The inverse-distance sum at Si in quartet BSi from density matrices under an energy cap

BSi has a bond of 1.91 Å, with z pointing from B to Si. Ĥ is the Coulomb Hamiltonian of 7 electrons (12 more are frozen) in 8 orbitals: 5σ² 6σ² 7σ¹ 2π² of Hartree–Fock (ROHF) in cc-pVTZ, and the 3 virtual combinations closest to the STO-3G space. Its rounded integrals define a finite-basis problem, not the continuum one. Energies are in mEh, with totals counted from E(ROHF) = −313.473 Eh. The spin-averaged Fock levels are 5σ −673 (56% on Si), 6σ −406 (77% on Si), 7σ −156 (90% on B), 2π −144, 3π 228 and 8σ 543 (57% on Si). Percentages are uncertified weights of orbitals on atoms and, below, of vectors in excitations i → a of the ROHF determinant (only the largest are listed).

ψ is the lowest of 352 ⁴A₂ states (in C₂v), and A is the inverse-distance sum at Si, Σ1/r over the active electrons, with r measured from the Si nucleus (in a₀⁻¹). Operators are projected on these states. Enclose ⟨A⟩ in ψ by semidefinite programs over the 352 elements of the spin-averaged one- and two-electron density matrices, given the electron number N, the spin S and an upper bound U on the energy. Only the mean of S² is imposed, which is weaker than working in the state of largest S_z. Bounds are rounded outwards. Widths are taken from the printed bounds; other table entries, intermediate steps and diagnostics use unrounded values.

The one-electron matrix of A has the rounded eigenvalues 0.205, 0.266 (×2), 0.339, 0.574, 0.576 (×2), 0.709. Filling the unrounded ones from either end with 5 up spins and 2 down spins gives A₋ = 2.11 ≤ A ≤ A₊ = 4.06. Shell by shell, ROHF gives 2×0.5001 (5σ) + 2×0.4927 (6σ) + 0.2658 (7σ) + 2×0.3739 (2π) ≈ 2.999. Every state has ⟨O†O⟩ ≥ 0 for O ~ aa (D), a†a† (Q) and a†a (G), and ⟨O†O + OO†⟩ ≥ 0 for aaa (T1) and a†aa (T2). For O ~ a†a that keep its spin and spatial symmetry, the eigenstate ψ also obeys 8 Brillouin equations ⟨[Ĥ, O]⟩ = 0 (B) and, being the lowest, stability, ⟨[O†, [Ĥ, O]]⟩ ≥ 0 (St). So ⟨A⟩ lies between the extremes of A over all density matrices that pass these tests and have ⟨Ĥ⟩ ≤ U; no gap is needed. With U = −53.61, from full CI, verified dual solutions give these intervals, whose widths are in units of 0.00732, the distance from ROHF's 2.99929 to the uncertified true 3.00661:
conditions | largest block | seconds | energy ≥ | ⟨A⟩ | width
D and occupations ≤ 2 | 16 | 0.26 | −1659 | [2.28, 3.90] | 220
DQ | 16 | 0.36 | −965 | [2.52, 3.48] | 130
DQG | 24 | 0.91 | −93 | [2.86, 3.15] | 40
DQG + B | 24 | 0.76 | −93 | [2.95, 3.06] | 15
DQG + T1 + T2 | 160 | 20 | −63.0 | [2.93, 3.08] | 20
DQG + T1 + T2 + B | 160 | 19 | −63.0 | [2.985, 3.027] | 5.7

B removes 62% of the DQG width. It cannot raise the energy bound, since the relaxed set is closed under orbital rotations. T1 and T2 take the distance from that bound to U from 39.39 to 9.39, for which a square-root law predicts a width of 0.29×√(9.39/39.39) ≈ 0.14; it is 0.15. Keeping occupations between 0 and 2, DQG + B gives [2.93, 3.10] without D, [2.92, 3.08] without Q and [2.69, 3.44] without G.

On states of this N and S, with the squares O†O sorted by O's spin, the DQG certificates read, with rounded multipliers, A − 2.86 ⪰ 0.00172(U − Ĥ) + squares, whose mean in ψ includes 59% from singlet G, 13% from singlet Q and 11% from triplet G; and 3.15 − A ⪰ 0.00192(U − Ĥ) + squares, whose mean in ψ includes 61% from singlet G, 13% from triplet G and 13% from singlet Q. DQG's extreme one-electron density matrices (uncertified) differ most in:
element | of A | at the minimum | in ψ | at the maximum
2π–3π | 0.148 | −0.092 | 0.012 | 0.176
5σ–8σ | 0.129 | −0.079 | 0.013 | 0.088
5σ–7σ | 0.079 | −0.085 | 0.004 | 0.058
7σ–8σ | 0.11 | −0.005 | 0.030 | 0.100
The minimum has |⟨[Ĥ, O]⟩| = 260 for the rotation of 5σ into 8σ, and a violated doublet T2 condition, led by a†(2π) a(2π) a(3π). The maximum has |⟨[Ĥ, O]⟩| = 260 for the rotation of 5σ into 8σ, and a violated doublet T2 condition, led by a†(2π) a(2π) a(6σ).

Looser caps give these intervals, beside the extremes over genuine states under the same cap:
cap U | all ⁴A₂ states (uncertified) | DQG | DQG + B | DQG + B + St
none | – | [2.00, 4.10] | [2.23, 4.02] | [2.61, 3.51]
0 (ROHF) | [2.84, 3.18] | [2.79, 3.23] | [2.92, 3.11] | [2.92, 3.11]
−51.2 (CISD) | [2.971, 3.043] | [2.86, 3.16] | [2.95, 3.06] | [2.95, 3.06]
−53.61 (full CI) | [3.0042, 3.0090] | [2.86, 3.15] | [2.95, 3.06] | [2.95, 3.06]

Under the ROHF cap, DQG + B gives a narrower interval than perfect knowledge of which density matrices belong to states would. With no cap, B and St leave 43% of DQG's interval, and B alone 85%. Every interval contains the ROHF value, 2.9993, so the direction of the correlation shift is not decided.